How much do the electrons of Hg⁵⁺ repel?

The mercury ion Hg⁵⁺ has 75 electrons and a fixed nucleus, with H = Σᵢ(−½∇ᵢ² − 80/rᵢ) + W (continuum, nonrelativistic, atomic units), where W sums 1/rᵢⱼ over 2775 pairs. Bound ⟨W⟩ and ⟨Σ1/rᵢ⟩ in an exact ground state, of energy E.

Bounds are rounded outwards (lower ones down, upper ones up). The gap and percentages come from the printed numbers.

The Hartree–Fock determinant [Xe] 4f¹⁴ 5d⁷ ⁴F gives E ≤ −18402. So for any number t, a lower bound L on H + tW gives, in the ground state, t⟨W⟩ ≥ L − E ≥ L + 18402. Smearing the 75 electrons to Gaussians of width s lowers their repulsion, and their difference from a screening charge (charges q shaped like exp(−r²/a²)) has a positive Coulomb energy. Dropping that square gives Onsager's inequality W ≥ Σᵢu(rᵢ) − D, with u(r) = maxₛ[Σq erf(r/√(a² + s²))/r − 1/(√(2π)s)] and D = ΣΣqq′/√(π(a² + a′²)). That leaves independent electrons, whose lowest levels we add up. At t = 0, (q, a) = (3.8, 0.027), (15, 0.099), (33.2, 0.31), (22.6, 0.83) gives D ≤ 7124.96 (the unrounded sum of self-energies near 213, 907, 1418, 245 and cross terms near 627, 457, 117, 1727, 458, 956). At a few radii, with one term for each Gaussian and the smeared electron's self-energy last, adding the terms as rounded:

r | best s | u(r) | screened charge 80 − ru
0.01 | 0.014 | 136 + 169 + 121 + 31 − 28 = 429 | 75.7
0.03 | 0.018 | 102 + 163 + 120 + 31 − 22 = 394 | 68.2
0.1 | 0.038 | 37.9 + 122.7 + 116.0 + 30.5 − 10.5 = 296.6 | 50.3
0.3 | 0.090 | 12.7 + 49.9 + 89.8 + 29.3 − 4.4 = 177.3 | 26.8
1 | 0.31 | 3.80 + 15.00 + 33.16 + 20.10 − 1.29 = 70.77 | 9.2
3 | 1.2 | 1.27 + 5.00 + 11.06 + 7.51 − 0.33 = 24.51 | 6.5

Lower bounds on the filled levels of −½∇² − 80/r + u are 1s² −2786.70, 2s² −473.17, 2p⁶ −456.91, 3s² −115.13, 3p⁶ −107.08, 3d¹⁰ −91.63, 4s² −27.66, 4p⁶ −24.08, 4d¹⁰ −17.37, 4f¹⁴ −8.28, 5s² −6.73, 5p⁶ −5.49, 5d⁷ −3.44, so E ≥ −11610.14 − 7124.96 ≥ −18736. That gap, 334 or 1.8% of the upper bound's size, gets divided by t, so t can't be small, while a large t distorts the atom.

The ground state's kinetic energy is |E| (virial theorem), so rescaling it gives the sharper 2|E| − t⟨W⟩ ≤ 2√(|E||L|). As |E| − √(|E||L|) grows with |E| here, 18402 may stand for |E|. The table shows both versions.

t | L | ⟨W⟩, plain | ⟨W⟩, rescaled
−1 | −27520 | ≤ 9118 | ≤ 8204
−0.95 | −26990 | ≤ 9040 | ≤ 8178
−0.7 | −24473 | ≤ 8673 | ≤ 8056
−0.5 | −22630 | ≤ 8456 | ≤ 8020
−0.3 | −20945 | ≤ 8477 | ≤ 8203
−0.2 | −20164 | ≤ 8810 | ≤ 8609
−0.1 | −19427 | ≤ 10250 | ≤ 10112
0.07 | −18282 | ≥ 1714 | ≥ 1717
0.15 | −17802 | ≥ 4000 | ≥ 4033
0.2 | −17527 | ≥ 4375 | ≥ 4428
0.3 | −17024 | ≥ 4593 | ≥ 4682
0.5 | −16197 | ≥ 4410 | ≥ 4550
0.7 | −15520 | ≥ 4117 | ≥ 4292

At t = −0.5, with u and D multiplied by 0.5, (q, a) = (2.7, 0.022), (11.5, 0.075), (33.2, 0.21), (27.5, 0.47) gives 0.5D ≤ 4679.96 (the unrounded sum of self-energies near 66.1, 352, 1047, 321 and cross terms near 224, 240, 89.0, 966, 375, 1001) and, per electron, the lower bounds 1s² −2960.19, 2s² −607.65, 2p⁶ −598.50, 3s² −212.49, 3p⁶ −207.39, 3d¹⁰ −197.63, 4s² −97.21, 4p⁶ −94.45, 4d¹⁰ −89.19, 4f¹⁴ −81.88, 5s² −54.39, 5p⁶ −52.94, 5d⁷ −50.21, so H + tW ≥ −17949.53 − 4679.96 ≥ −22630. Hence ⟨W⟩ ≤ 2(18402 − √(18402 × 22630))/(−0.5) ≤ 8020.

At t = 0.3, with u and D multiplied by 1.3, (q, a) = (4.2, 0.029), (16.2, 0.11), (26.3, 0.36), (15.9, 1.1) gives 1.3D ≤ 6615.56 (the unrounded sum of self-energies near 315, 1237, 996, 119 and cross terms near 877, 449, 89.0, 1660, 342, 530) and, per electron, the lower bounds 1s² −2727.12, 2s² −434.31, 2p⁶ −414.36, 3s² −95.24, 3p⁶ −86.02, 3d¹⁰ −68.37, 4s² −18.03, 4p⁶ −14.40, 4d¹⁰ −7.85, 5s² −1.62, 5p⁶ −0.64, 21 at the edge of the continuum −0.01, so H + tW ≥ −10407.57 − 6615.56 ≥ −17024. Hence ⟨W⟩ ≥ 2(18402 − √(18402 × 17024))/0.3 ≥ 4682.

So 4682 ≤ ⟨W⟩ ≤ 8020, around the determinant's 6843. The width is 49% of that value and 10 times the energy gap, and rescaling removed 14% of the plain interval. The virial theorem also gives 80⟨Σ1/rᵢ⟩ = ⟨W⟩ + 2|E|, so ⟨Σ1/rᵢ⟩ is between (4682 + 36804)/80 ≥ 518 and (8020 + 37472)/80 ≤ 569. The determinant has 2 × 79.5 + 2 × 18.7 + 6 × 18.8 + 2 × 7.3 + 6 × 7.2 + 10 × 7.2 + 2 × 3.2 + 6 × 3.1 + 10 × 2.9 + 14 × 2.6 + 2 × 1.3 + 6 × 1.2 + 7 × 1.0 ≈ 546, subshell by subshell. The ratio of repulsion to nuclear attraction, ⟨W⟩/(⟨W⟩ + 2|E|), lies between 0.111 and 0.179.